Extinction rate of a population with infection, coalescence and pair reproduction

Each site of an infinite chain is empty (0) or holds a particle (1). Strings of adjacent sites change as follows:
1 → 0 at rate 1
10 → 11 and 01 → 11 at rate 0.25 each
11 → 10 and 11 → 01 at rate 1 each
110 → 111 and 011 → 111 at rate 0.5 each
Bound the gap α above the empty state: the supremum of the rates at which the mean particle number decays exponentially from every finite start.

Bounds are rounded outwards (lower ones down, upper ones up). Percentages come from the printed bounds.

Let [w] count the occurrences of a pattern w, with * for any site, and let a prime denote the expected rate of change. Empty sites can be eliminated, as in [10] = [1] − [11]. Then
[1]′ = −0.5[1] − 1.5[11] − [111]
[11]′ = 0.5[1] − 3.5[11] + 0.5[1*1] − 3.5[111] + 0.5[1*11] + 0.5[11*1] − [1111]
[1*1]′ = 1.5[11] − 2[1*1] − 3.5[111] + 0.5[1**1] − 1.25[1*11] − 1.25[11*1] + 0.5[1**11] − 0.5[1*111] + 0.5[11**1] − 0.5[111*1]
[111]′ = 1.5[11] + 0.5[1*1] − 9[111] + 0.75[1*11] + 0.75[11*1] − 3.5[1111] + [11*11] − [11111]

Lower bounds. These equations need not close. It is enough to find a combination F, at least a multiple of the particle number, with F′ ≤ −γF in every finite configuration; then α ≥ γ.
- F = [1] has F′ = −0.5[1] − 1.5[11] − [111]. On the configurations 1, 11, 101, 111, 1001, 1011, 1101, 1111, −F′/F is 0.50, 1.25, 0.50, 1.83, 0.50, 1.00, 1.00, 2.13. In general −F′ − 0.5F = 1.5[11] + [111] ≥ 0, so α ≥ 0.5.
- F = 5[1] − 2[11] = 3[1] + 2[01] has F′ = −3.5[1] − 0.5[11] − [1*1] + 2[111] − [1*11] − [11*1] + 2[1111]. On the configurations 1, 11, 101, 111, 1001, 1011, 1101, 1111, −F′/F is 0.70, 0.94, 0.80, 0.95, 0.70, 1.00, 1.00, 0.96. In general −F′ − 0.7F = 0.9[11] + [011] + [101] + [1011] + [1101] ≥ 0, so α ≥ 0.7.
- F = 30[1] − 16[11] − 4[1*1] + 5[111] = 15[1] + 10[01] + 4[001] + [010] has F′ = −23[1] + 12.5[11] + 2.5[1*1] − 5[111] − 2[1**1] + 0.75[1*11] + 0.75[11*1] − 1.5[1111] − 2[1**11] + 2[1*111] − 2[11**1] + 5[11*11] + 2[111*1] − 5[11111]. On the configurations 1, 11, 101, 111, 1001, 1011, 1101, 1111, −F′/F is 0.77, 0.76, 0.78, 0.79, 0.80, 0.79, 0.79, 0.83. In general −F′ − 0.76F = 0.03[1] + 0.71[101] + 1.57[111] + 2.17[1001] + 0.25[1011] + 1.08[1101] + 2[1111] + 0.17[01000] + [01011] + 2[10011] + 1.83[11001] ≥ 0, so α ≥ 0.76.

Upper bounds. Ending the process once its particles span more than 3 sites only speeds the decay. The shapes 1, 11, 101, 111 then have the generator G = [[−1.5,0.5,0,0], [4,−5.5,0,1.5], [2,0,−3,0.5], [0,4,3,−8.5]]. The vector f = (26, 32, 31, 29) has −Gf = (23, 28.5, 26.5, 25.5) ≤ 0.891f, so α ≤ 0.891. Widths 2, 4, 6, 9, 12 with f optimized give 1.06, 0.818, 0.7782, 0.77113, 0.770712 (the last in 4 s).

An F with F′ ≥ −γF likewise gives α ≤ γ. Linear programs over the patterns up to each length, verified in integers, give:
length | α ≥ | α ≤ | seconds
1 | 0.500 | 3.00 | 0.2
2 | 0.716 | 1.31 | 0.2
3 | 0.7687 | 0.842 | 0.2
4 | 0.76991 | 0.798 | 0.3
5 | 0.77061 | 0.7801 | 0.4
6 | 0.770670 | 0.7742 | 0.8
8 | 0.770680 | 0.77118 | 16

So 0.770680 ≤ α ≤ 0.770712, a width of 0.0042% of the upper bound. Counts of single sites reach 65% of the upper bound.